Quantum Max Cut on a graph with 13 vertices and 21 edges

On 13 qubits, hᵢⱼ = (1 − SWAPᵢⱼ)/2 projects on a singlet. Bound the top eigenvalue λ of Σ hᵢⱼ over the 21 edges 1–2, 1–3, 1–4, 2–3, 2–11, 3–4, 3–9, 4–5, 5–6, 5–8, 6–7, 6–8, 7–8, 7–13, 8–9, 9–10, 10–11, 10–12, 10–13, 11–12, 12–13.

Bounds are rounded outwards (lower ones down, upper ones up). Percentages come from the printed bounds, and the share of λ that the matching achieves is rounded down.

Any state's score bounds λ from below. A maximum cut, {1,3,6,8,10,11,13} | {2,4,5,7,9,12}, misses 1–3, 4–5, 6–8, 10–11, 10–13, and scores 16/2 as a product state. Singlets on the matching 2–11, 3–9, 4–5, 6–8, 7–13, 10–12 leave 1/4 on the other edges, and score 6 + 15/4 = 9.75.

From above, a star of d edges has Σh ≤ (d+1)/2, so the positive parts of 2⟨h⟩ − 1 form a fractional matching. Its dual, yᵢ + yⱼ ≥ 1 with y = 1/2 on every vertex, gives λ ≤ (21 + 6.5)/2 = 13.75.

Squares of Hermitian operators are nonnegative, and expand by h² = h and {hᵢⱼ, hᵢₖ} = (hᵢⱼ + hᵢₖ − hⱼₖ)/2. Images are under the 6 symmetries generated by (2 4)(5 11)(6 12)(7 13)(8 10) and (1 6)(2 7)(3 8)(4 5)(11 13).
  (10 − 6h₁,₂ − 5h₂,₃ − 4h₂,₁₁)² = 100 − 57h₁,₂ − 50h₂,₃ − 42h₂,₁₁ − 15h₁,₃ − 12h₁,₁₁ − 10h₃,₁₁, weight 2, 6 images
  (2 − (h₂,₃ + h₃,₄ + h₃,₉))² = 4 − 2(h₂,₃ + h₃,₄ + h₃,₉) − 0.5(h₂,₄ + h₂,₉ + h₄,₉), weight 7, 3 images
  (2 − (h₃,₉ + h₈,₉ + h₉,₁₀))² = 4 − 2(h₃,₉ + h₈,₉ + h₉,₁₀) − 0.5(h₃,₈ + h₃,₁₀ + h₈,₁₀), weight 77
  (3 − 2(h₁,₂ + h₁,₃ + h₂,₃))² = 9 − 6(h₁,₂ + h₁,₃ + h₂,₃), weight 9, 6 images
The weighted sum is ≥ 0, with constant 6×2×100 + 3×7×4 + 77×4 + 6×9×9 = 2078. Dropping non-edges, each coefficient of −h should reach 168:
  1–2, 1–4, 5–6, 6–7, 11–12, 12–13: 2×57 + 9×6 = 168
  1–3, 6–8, 10–12: 2×2×15 + 2×9×6 = 168
  2–3, 3–4, 5–8, 7–8, 10–11, 10–13: 2×50 + 7×2 + 9×6 = 168
  2–11, 4–5, 7–13: 2×2×42 = 168
  3–9, 8–9, 9–10: 7×2 + 77×2 = 168
So λ ≤ 2078/168 < 12.3691.

Diagonalization certifies 11.2248 ≤ λ ≤ 11.2249. Measured from the lower end, the stars are 22% off and these squares 10%. At level k of a hierarchy, a semidefinite program finds the best sum of squares of degree-k polynomials in Paulis or swaps:
  Pauli level 1 (17 moments): λ ≤ 15.2158, 36% off
  swap level 1 (397 moments, 0.1 s): λ ≤ 11.7820, 5.0% off
  Pauli level 2 (397 moments, 0.4 s): λ ≤ 11.4988, 2.4% off
  swap level 1 plus products of two edges (1763 moments, 7 s): λ ≤ 11.2480, 0.21% off

Uncertified ⟨h⟩ at swap level 1 (in brackets, the top eigenstate), for one edge of each symmetry class: 0.68 (0.70) on 1–2, 0.19 (0.09) on 1–3, 0.57 (0.64) on 2–3, 0.60 (0.42) on 2–11, 0.63 (0.54) on 3–9. The relaxation puts 24.299 on the 78 pairs within {1…13}, where a total spin ≥ 1/2 allows (13 − 1)(13 + 3)/8 = 24. That constraint alone gives 11.7079, closing 13% of the gap.

Total spin 13/2 scores 0. For each lower total spin S, the top eigenvalue, and its bound from swap level 1 with ⟨hS²⟩ = S(S+1)⟨h⟩ imposed:
  S = 11/2, irrep [12,1], dimension 13 − 1 = 12: x/2 ≈ 2.866, where x² − 8x + 13 = 0; bound 3.017
  S = 9/2, irrep [11,2], dimension 78 − 13 = 65: 5.350; bound 5.843
  S = 7/2, irrep [10,3], dimension 286 − 78 = 208: 7.732; bound 8.146
  S = 5/2, irrep [9,4], dimension 715 − 286 = 429: 9.266; bound 9.850
  S = 3/2, irrep [8,5], dimension 1287 − 715 = 572: 10.384; bound 11.033
  S = 1/2, irrep [7,6], dimension 1716 − 1287 = 429: 11.225; bound 11.708
Only S = 1/2 has a bound reaching λ.

By the printed squares alone, the matching achieves 9.75/12.3691 ≥ 78.8% of λ.